Lower bounds from smaller clusters, for charges (+2, +2, −1, −3) of masses (1, 1, 1, 1)

Four point charges move in continuous three-dimensional space, with H = Σ pᵢ²/2mᵢ + Σᵢ<ⱼ qᵢqⱼ/rᵢⱼ and ħ = 1. Particles 1 to 4 have charges +2, +2, −1, −3 and masses 1, 1, 1, 1. E is the bottom of the spectrum, at zero total momentum, with identical particles symmetric in space. Labels such as 13 name groups of particles. Bound E by splitting H.

Bounds are rounded outwards (lower ones down, upper ones up). Gaps, and percentages of them, come from the printed numbers.

If H is split into pieces, E is at least the sum of their ground energies. An attraction −g/r with kinetic energy νk²/2, where the momentum k is conjugate to the separation, has the ground energy −g²/(2ν). An isolated pair has ν = 1/mᵢ + 1/mⱼ:
attracting pairs | g | ν | energy alone
13, 23 | 2 | 2 | −1
14, 24 | 6 | 2 | −9

Drop the repulsions (12, 34) and divide each particle's kinetic energy equally among its attractions. Rounded down, the pairs get ν₁₃ = ν₁₄ = ν₂₃ = ν₂₄ = 1, so E ≥ −½[2 × 4/1 + 2 × 36/1] = −40.000. Better, particle 1 gives all to 14; 2 gives all to 24; 3 gives 0.5 to 13 and 0.5 to 23; 4 gives 0.5 to 14 and 0.5 to 24. Then ν₁₃ = ν₂₃ = 0.5; ν₁₄ = ν₂₄ = 1.5, and E ≥ −½[2 × 4/0.5 + 2 × 36/1.5] = −32.000.

At zero total momentum p₁ can be eliminated, and any combination Σcₙpₙ with cⱼ − cᵢ = 1 (and c₁ = 0) is conjugate to the separation of i and j. A semidefinite program picks
k₁₃ = 0.286p₂ + p₃ + 0.21p₄, ν₁₃ = 0.95
k₁₄ = 0.715p₂ + 0.526p₃ + p₄, ν₁₄ = 1.804
k₂₃ = −0.286p₂ + 0.714p₃ − 0.076p₄, ν₂₃ = 0.95
k₂₄ = −0.715p₂ − 0.189p₃ + 0.285p₄, ν₂₄ = 1.804
To three decimals, Σνk² is 2p₂² + 1.998p₃² + 1.998p₄² + 2p₂·p₃ + 2p₂·p₄ + 1.999p₃·p₄, and twice the kinetic energy is 2p₂² + 2p₃² + 2p₄² + 2p₂·p₃ + 2p₂·p₄ + 2p₃·p₄. Unrounded, the latter minus the former is positive semidefinite. So E ≥ −½[2 × 4/0.95 + 2 × 36/1.804] ≥ −24.167.

A triple can also keep part of a repulsion. Each takes a positive part of the kinetic form, which fixes its three ν (rounded here, with their shares of the isolated values; the rest of each is spent in triples that lack that pair). Its energy is at least inf (hφ)/φ for its Hamiltonian h and any φ > 0 (Barta). Here log φ is a polynomial of 255 terms in compactified distances, and Bernstein expansions verify the infimum. With optimized shares:
134 (and likewise 234): potential −2/r₁₃ − 1.02/r₁₄ + 1.5/r₃₄, with ν₁₃ = 1.2514 (63%), ν₁₄ = 0.3905 (20%), ν₃₄ = 0.4726 (24%). Its pair 13 alone would have −1.598, and the triple is above −1.6096.
124: potential −4.98/r₁₄ − 4.98/r₂₄ + 4/r₁₂, with ν₁₄ = 1.607 (80%), ν₂₄ = 1.607 (80%), ν₁₂ = 1.249 (62%). Its pair 14 alone would have −7.716, and the triple is above −9.2828.
No attraction goes to 123. So E ≥ −2 × 1.6096 − 9.2828 ≥ −12.502.

From above, 200 correlated Gaussians give E ≤ −12.142, in ball arithmetic. Relative to that energy:
pieces | E ≥ | gap | seconds
pairs, equal shares | −40.000 | 229% | –
pairs, tuned shares | −32.000 | 164% | –
pairs, mixed momenta | −24.167 | 99% | 0.02
triples | −12.502 | 3.0% | 50
Thus −12.502 ≤ E ≤ −12.142, from the row for triples. Triples close 97% of the gap that pairs leave.

The rest is uncertified. The triples' own trial energies add up to −12.449, so up to about 15% of their gap comes from bounding them, and the rest from the splitting. With the repulsions dropped, the best triples would give about −23.7. In the Gaussian state the repulsion is 5.48 (12) and 1.97 (34), or 62% of the pairs' gap of 12.025. Each triple's mean in that state exceeds its bound. The last column is the loss, relative to |E|, of the best splitting without that triple and its copies.
triple | mean | excess, over all copies | loss without it
134 (×2) | −1.4752 | 0.2688 | 28%
124 | −9.1917 | 0.0911 | 57%

The relaxations' optimal ⟨1/r⟩, beside the Gaussian state's:
pairs | coupling | pairs' optimum | triples' optimum | Gaussians
12 | +4 | dropped | 1.3 | 1.37
13, 23 | −2 | 2.11 | 0.94 | 0.703
14, 24 | −6 | 3.33 | 2.4 | 2.41
34 | +3 | dropped | 0.74 | 0.657